A donor in a prolate valley and a magnetic field

The masses along x, y and z are 1, 1 and 5. In effective atomic units H = ½(p_x + A_x)² + ½(p_y + A_y)² + 0.1p_z² − 1/r, with A = ½(−y, x, 0) for a field B = 1. Enclose E, the lowest level with L_z = m = −1 and odd parity under z → −z, in the 3D continuum.

Bounds are rounded outwards (lower ones down, upper ones up). Gaps and percentages come from the printed numbers.

Without the attraction the spectrum starts at E₀ = 0.5, the lowest Landau level.

Lowering every inverse mass to 0.2 and dropping the harmonic term leaves a Coulomb level with n = 3, so E ≥ −1/(2·0.2·3²) − 0.5 ≥ −0.7778. The kinetic energy contains 0.1(p_x² + p_y² + p_z²) and 0.4(p_x² + p_y²). Each can take part of the charge, as a Coulomb problem in 3 and 2 dimensions with n ≥ 3 and 3/2. Shares in the ratio 1.8 : 1.8 give E ≥ −1/7.2 − 0.5 ≥ −0.6389. From above, the trial function r² e^(−λr) with nℓ = 3d has ⟨H⟩ = (23/70)λ² − (1/3)λ − 0.5 + 1/λ², and λ = 1.5 gives E ≤ 0.1838.

To prove E ≥ ε, show that H − ε has no negative eigenvalue. For a share t of the kinetic energy, write H − ε = [t(p² + λ²)/2 − 1/r] + W. The bracket is diagonal in the Sturmians, which are Coulomb functions with the common exponent λ and ⟨1/r⟩ = 1. Its entries are tλn − 1, with n = radial nodes + ℓ + 1, so only the first few are negative. W is a sum of squares ‖Xψ‖². Projecting each Xψ on a few Sturmians can only lower it, and leaves a finite matrix (Bazley–Fox).

Take t = 0.2, λ = 1.35 and ε = 0.1177, so that W = 0.4|p_x − ip_y − ½i(x − iy)|² + 0.025(x² + y²) + 0.00005 in this sector, where |X|² means X†X. Drop the last term, which is positive. Let c₁ to c₈ be ψ's coefficients on (nℓ) = 3d, 4d, 5d, 5g, 6d, 6g, 7d, 7g. The bracket is nonnegative on all others, and on these it gives
  −0.19c₁² + 0.08c₂² + 0.35c₃² + 0.35c₄² + 0.62c₅² + 0.62c₆² + 0.89c₇² + 0.89c₈².
Projected on n ≤ 5, the term in |p_x − ip_y − ½i(x − iy)|² adds
  0.09768(c₁ − 1.791c₂ + 6.513c₃ − 1.882c₄ − 4.751c₅ + 4.522c₆ + 0.8107c₇ − 1.002c₈)²
  + 1.203(c₂ − 0.2585c₃ + 0.9272c₄ − 0.2703c₅ + 0.1783c₆ + 0.06751c₇ − 0.08344c₈)².
The term in x² + y² adds
  0.2439(c₁ − (√6/2)c₂ + (√21/7)c₃ − (5√14/28)c₄ − (√14/28)c₅ + (√35/28)c₆)²
  + 0.3658(c₂ − (3√14/7)c₃ + (5√21/63)c₄ + (3√21/14)c₅ − 0.7476c₆ − (√21/21)c₇ + 0.2697c₈)²
  + 0.1585(c₃ − (31√6/52)c₅ + (3√6/13)c₇)²
  + 0.1835(c₄ − (7√10/26)c₆ + (2√55/65)c₈)²
  + 0.03693(c₅ − (2/3)c₇)²
  + 0.1182(c₆ − (√22/11)c₈)².
The sum has the diagonal 0.152, 2.33, 5.78, 2.07, 3.64, 3.12, 1.04, 1.05. Eliminating c₈ down to c₁ gives the pivots 1.05, 1.03, 2.63, 1.65, 1.80, 1.09, 0.597, 0.015. With no negative pivots, E ≥ 0.1177.

Now every square is projected on n ≤ N + 1. The upper bound is Rayleigh–Ritz's on n ≤ N, with its own λ, and both are checked in interval arithmetic.
N | functions | λ | t | lower | upper | gap/binding | seconds, given λ
3 | 1 | 2 | 0.12 | 0.121 | 0.184 | 0.17 | 0.09
4 | 2 | 2.2 | 0.108 | 0.1303 | 0.147 | 0.046 | 0.1
5 | 4 | 2.6 | 0.083 | 0.13280 | 0.1368 | 0.011 | 0.1
7 | 9 | 2.6 | 0.083 | 0.133221 | 0.13397 | 0.0020 | 0.1
9 | 16 | 3 | 0.066 | 0.1332563 | 0.133278 | 5.9e-5 | 0.1
12 | 30 | 3 | 0.066 | 0.13325952 | 0.13326025 | 2.0e-6 | 0.1
16 | 56 | 4 | 0.04 | 0.133259773 | 0.133259787 | 3.8e-8 | 0.1
The binding energy obeys 0.366740213 ≤ E₀ − E ≤ 0.366740227, and relative gaps use its lower end. The earlier lower bounds fall short of the best upper one by 248% (heaviest mass), 211% (split charge) and 4.2% (the worked projection).

At N = 9 and ε = 0.1332563, W = 0.467|p_x − ip_y − ½i(x − iy)|² + 0.00825(x² + y²) + 0.067p_z² + 0.0037437. Without the term in |p_x − ip_y − ½i(x − iy)|², the bound is −0.06; without x² + y², the bound is 0.104; without p_z², the bound is 0.035.

Keeping only the lowest angular momenta (up to max ℓ + 1 in the projections), at N = 9 and the same λ, with t searched afresh:
max ℓ | its weight in ψ at N = 16 (uncertified) | lower | upper
2 | 0.9955 | 0.1296 | 0.1357
4 | 0.0038 | 0.13308 | 0.13384
6 | 6.1e-4 | 0.1332514 | 0.133293

The best Ritz function's moments (uncertified), with the first trial's in brackets, are ⟨1/r⟩ ≈ 0.475 (0.500), ⟨x² + y²⟩ ≈ 3.48 (3.56), ⟨z²⟩ ≈ 2.46 (2.67), ⟨p_x² + p_y²⟩ ≈ 1.15 (1.29) and ⟨p_z²⟩ ≈ 0.958 (0.964).

Varying B:
B | E₀ | binding at least | at most
0.3 | 0.15 | 0.24017 | 0.24018
0.7 | 0.35 | 0.32337 | 0.32338
1 | 0.5 | 0.36674 | 0.36675
1.4 | 0.7 | 0.41261 | 0.41262

The sector's lowest level of H + gp_z² is concave in g, and its slope is the mean ⟨p_z²⟩. So the chords between lower bounds at ±g and E ≤ 0.133259787 enclose that mean.
g | lower at g | lower at −g | mean ≥ | ≤
0.03 | 0.158752375 | 0.099858613 | 0.84 | 1.12
0.003 | 0.136096792 | 0.130346520 | 0.945 | 0.972
0.0003 | 0.133546839 | 0.132971945 | 0.9568 | 0.9595